Concavity in a coupling for a lattice exciton on a trigonal bipyramid

The bonds ⟨ij⟩ are 1–2, 1–3, 1–4, 1–5, 2–3, 2–4, 2–5, 3–4, 3–5. An electron hops with amplitude −t and a hole with −t′. They have energy U on the same site and V on bonded sites. Bound the lowest eigenvalue E(U) over the whole range given, and at its midpoint the ground-state mean O of dH/dU, which is the projector on sharing a site.
  (a) t = 1 on 1–2, 1–3, 2–3 and 3 elsewhere; t′ = 1; V = −1; −5 ≤ U ≤ −1
  (b) t = 3 on 1–2, 1–3, 2–3 and 1 elsewhere; t′ = 3 on 1–2, 1–3, 2–3 and 2 elsewhere; V = 0; −9 ≤ U ≤ −7
  (c) t = 1 on 1–2, 1–3, 2–3 and 3 elsewhere; t′ = 4; V = 0; −13 ≤ U ≤ −11

Bounds are rounded outwards (lower ones down, upper ones up). Percentages come from the rounded numbers as printed.

(a) Let ψ depend on the particles' sites, in the order named. No off-diagonal element is positive, so by Perron–Frobenius some ground state is nonnegative and has every symmetry. Up to the site permutations (1 2 3), (1 2) and (4 5), the amplitudes (with their weights) are ψ₁ on [1,1] (3), ψ₂ on [1,2] (6), ψ₃ on [1,4] (6), ψ₄ on [4,1] (6), ψ₅ on [4,4] (2), ψ₆ on [4,5] (2). The weight w counts the configurations that share an amplitude. H is symmetric for the squared norm Σ wψ², and ⟨H⟩ = Σ wψ(Hψ)/Σ wψ². On the amplitudes, H acts as
  (Hψ)₁ = Uψ₁ − 4ψ₂ − 2ψ₃ − 6ψ₄
  (Hψ)₂ = −2ψ₁ − 3ψ₂ − 2ψ₃ − 6ψ₄
  (Hψ)₃ = −ψ₁ − 2ψ₂ − 3ψ₃ − 3ψ₅ − 3ψ₆
  (Hψ)₄ = −3ψ₁ − 6ψ₂ − 3ψ₄ − ψ₅ − ψ₆
  (Hψ)₅ = −9ψ₃ − 3ψ₄ + Uψ₅
  (Hψ)₆ = −9ψ₃ − 3ψ₄

For any positive ψ, the lowest level is a weighted average of the entry-by-entry ratios Hψ/ψ, as the overlap of ψ with that nonnegative ground state shows. So the least ratio is a lower bound (Barta). Barta's bound at the two ends:
  at U = −5, ψ = (57, 42, 36, 46, 52, 33) gives Hψ = (−801, −588, −504, −646, −722, −462) and E ≥ −267/19 ≥ −14.06
  at U = −1, ψ = (15, 15, 12, 16, 13, 12) gives Hψ = (−195, −195, −156, −208, −169, −156) and E ≥ −13
A minimum of linear functions is concave, so in between E lies above the chord through these bounds: E ≥ −12.735 + 0.265U.

The trial state (13, 11, 9, 12, 11, 9) gives
  E ≤ [−5226 − 9834 − 6588 − 11592 − 2574 − 2106 + (507 + 242)U]/(507 + 726 + 486 + 864 + 242 + 162) = (−37920 + 749U)/2987,
so −13.530 ≤ E(−3) ≤ −13.44. The midpoint's ground state is a trial state at both ends, so E(midpoint ± s) ≤ E(midpoint) ± sO. Thus (−13 + 13.44)/2 ≤ O ≤ (−13.44 + 14.06)/2, or 0.220 ≤ O ≤ 0.310. Numerically (uncertified) E(−3) ≈ −13.449 and O ≈ 0.250, so the range is 36% of |O|.

(b) Now
  (Hψ)₁ = Uψ₁ − 12ψ₂ − 4ψ₃ − 2ψ₄
  (Hψ)₂ = −6ψ₁ − 6ψ₂ − 4ψ₃ − 2ψ₄
  (Hψ)₃ = −2ψ₁ − 4ψ₂ − 6ψ₃ − ψ₅ − ψ₆
  (Hψ)₄ = −ψ₁ − 2ψ₂ − 6ψ₄ − 2ψ₅ − 2ψ₆
  (Hψ)₅ = −3ψ₃ − 6ψ₄ + Uψ₅
  (Hψ)₆ = −3ψ₃ − 6ψ₄

Barta's bound at the two ends:
  at U = −9, ψ = (55, 35, 22, 14, 16, 9) gives Hψ = (−1031, −656, −407, −259, −294, −150) and E ≥ −1031/55 ≥ −18.75
  at U = −7, ψ = (58, 41, 26, 17, 17, 11) gives Hψ = (−1036, −732, −464, −298, −299, −180) and E ≥ −518/29 ≥ −17.87
The chord gives E ≥ −14.79 + 0.44U.

The trial state (12, 8, 5, 3, 3, 2) gives
  E ≤ [−4392 − 7008 − 2730 − 1008 − 198 − 132 + (432 + 18)U]/(432 + 384 + 150 + 54 + 18 + 8) = (−15468 + 450U)/1046,
so −18.310 ≤ E(−8) ≤ −18.22. The ends then give (−17.87 + 18.22) ≤ O ≤ (−18.22 + 18.75), or 0.350 ≤ O ≤ 0.530. Numerically E(−8) ≈ −18.233 and O ≈ 0.429, so the range is 42% of |O|.

(c) Now
  (Hψ)₁ = Uψ₁ − 10ψ₂ − 8ψ₃ − 6ψ₄
  (Hψ)₂ = −5ψ₁ − 5ψ₂ − 8ψ₃ − 6ψ₄
  (Hψ)₃ = −4ψ₁ − 8ψ₂ − 2ψ₃ − 3ψ₅ − 3ψ₆
  (Hψ)₄ = −3ψ₁ − 6ψ₂ − 8ψ₄ − 4ψ₅ − 4ψ₆
  (Hψ)₅ = −9ψ₃ − 12ψ₄ + Uψ₅
  (Hψ)₆ = −9ψ₃ − 12ψ₄

Barta's bound at the two ends:
  at U = −13, ψ = (51, 30, 26, 32, 45, 23) gives Hψ = (−1363, −805, −700, −861, −1203, −618) and E ≥ −350/13 ≥ −26.93
  at U = −11, ψ = (45, 29, 25, 31, 40, 23) gives Hψ = (−1171, −756, −651, −809, −1037, −597) and E ≥ −809/31 ≥ −26.10
The chord gives E ≥ −21.535 + 0.415U.

The trial state (15, 9, 8, 10, 13, 7) gives
  E ≤ [−9630 − 13176 − 9984 − 15540 − 4992 − 2688 + (675 + 338)U]/(675 + 486 + 384 + 600 + 338 + 98) = (−56010 + 1013U)/2581,
so −26.515 ≤ E(−12) ≤ −26.41. The ends then give (−26.1 + 26.41) ≤ O ≤ (−26.41 + 26.93), or 0.310 ≤ O ≤ 0.520. Numerically E(−12) ≈ −26.418 and O ≈ 0.392, so the range is 54% of |O|.